Exactly solvable pieces for the SU(3) Heisenberg model on the hyperoctagon lattice

SU(3) spins, each with three colours, sit on the infinite hyperoctagon lattice (the cubic three-coordinated net (10,3)-a). Its 3D cell has four sites (A1 to A4), and A3(0,1,0) is A3 shifted by (0,1,0) cells. Each cell's six bonds are equivalent, with J = 1: A1–A2, A1–A3(0,1,0), A1–A4(0,0,−1), A2–A3, A2–A4, A3–A4(1,0,0).
H = Σ J Pᵢⱼ counts each bond once, and Pᵢⱼ swaps two sites' colours. Bound the ground-state energy per site, e.

Decimal bounds are rounded outwards (lower ones down, upper ones up). Gaps and percentages come from the printed numbers.

Let p be the mean of ⟨P⟩ over the bonds. There are 3/2 bonds per site, so e = (3/2)p. An operator inequality on a small piece, averaged over its symmetry copies, constrains p in any state. Minimizing e under such constraints gives a lower bound. A piece's sites are numbered as listed. The sum C of all swaps within a set equals Σ (column − row) over the boxes of its Young diagram, which has at most three rows, and subsets' diagrams combine by the Littlewood–Richardson rule. Diagrams are given by row lengths, in the order of the C terms.

Single bonds allow −1 ≤ p ≤ 1, so e ≥ −3/2, with the optimum p = −1.

Stars.
(a) On the three-arm star {A1, A2, A3(0,1,0), A4(0,0,−1)}, P₁₂+P₁₃+P₁₄ = C(1…4) − C(2…4) has minimum −2, at [2,1,1] [2,1] (C = −2, 0), and next −1, at [3,1] [3] (C = 2, 3). Its three bonds give 3p ≥ −2, which the last optimum's −3 violates.
By (a), e = (1/2)(3p) ≥ −1, now at p = −2/3.

Trial states give upper bounds.
A group of n sites, antisymmetrized in n colours, has P = −1 inside. Between groups of n and m sites with s colours in common, ⟨P⟩ = s/(nm).
Colour {A1, A3(0,1,0)} with 1,2 and {A2, A4} with 1,3, and repeat in every cell. Then p = (2 × (−1) + 4 × 1/4)/6 = −1/6, so e ≤ −1/4 = −0.25.
Colour {A1, A2(0,0,−1), A4(0,0,−1)} with 1,2,3, {A2, A3, A1(0,−1,0)} with 1,2,3, {A4, A1(0,0,1), A3(0,1,1)} with 1,2,3 and {A2(0,0,1), A3(0,0,1), A4(0,0,1)} with 1,2,3, and repeat by (1,1,2), (1,0,0) and (0,1,−1). Then p = (8 × (−1) + 10 × 1/3)/18 = −7/27, so e ≤ −7/18 < −0.3888.
Random colours have e = 1/2, and the second state gains 8/9 on that.

Each row keeps the pieces above it, except in the last column. Gaps run from the exact fractions above to the −7/18 of the second state, relative to that gain.
pieces added | inequalities kept for these pieces (the strongest for each left side) | e ≥ | gap | e ≥ from these and single bonds
single bonds | 2 | −1.5000 | 125% | −1.5000
stars | 1 | −1.0000 | 69% | −1.0000

So −1.0000 ≤ e ≤ −0.3888.

With unweighted pieces alone, the bound depends on the number of colours as follows:
colours | inequalities that decide | e ≥
2 | 3p ≥ −1 (three-arm star) | −1/2
3 | 3p ≥ −2 (three-arm star) | −1
4, 5, 6 or 8 | p ≥ −1 (bond) | −3/2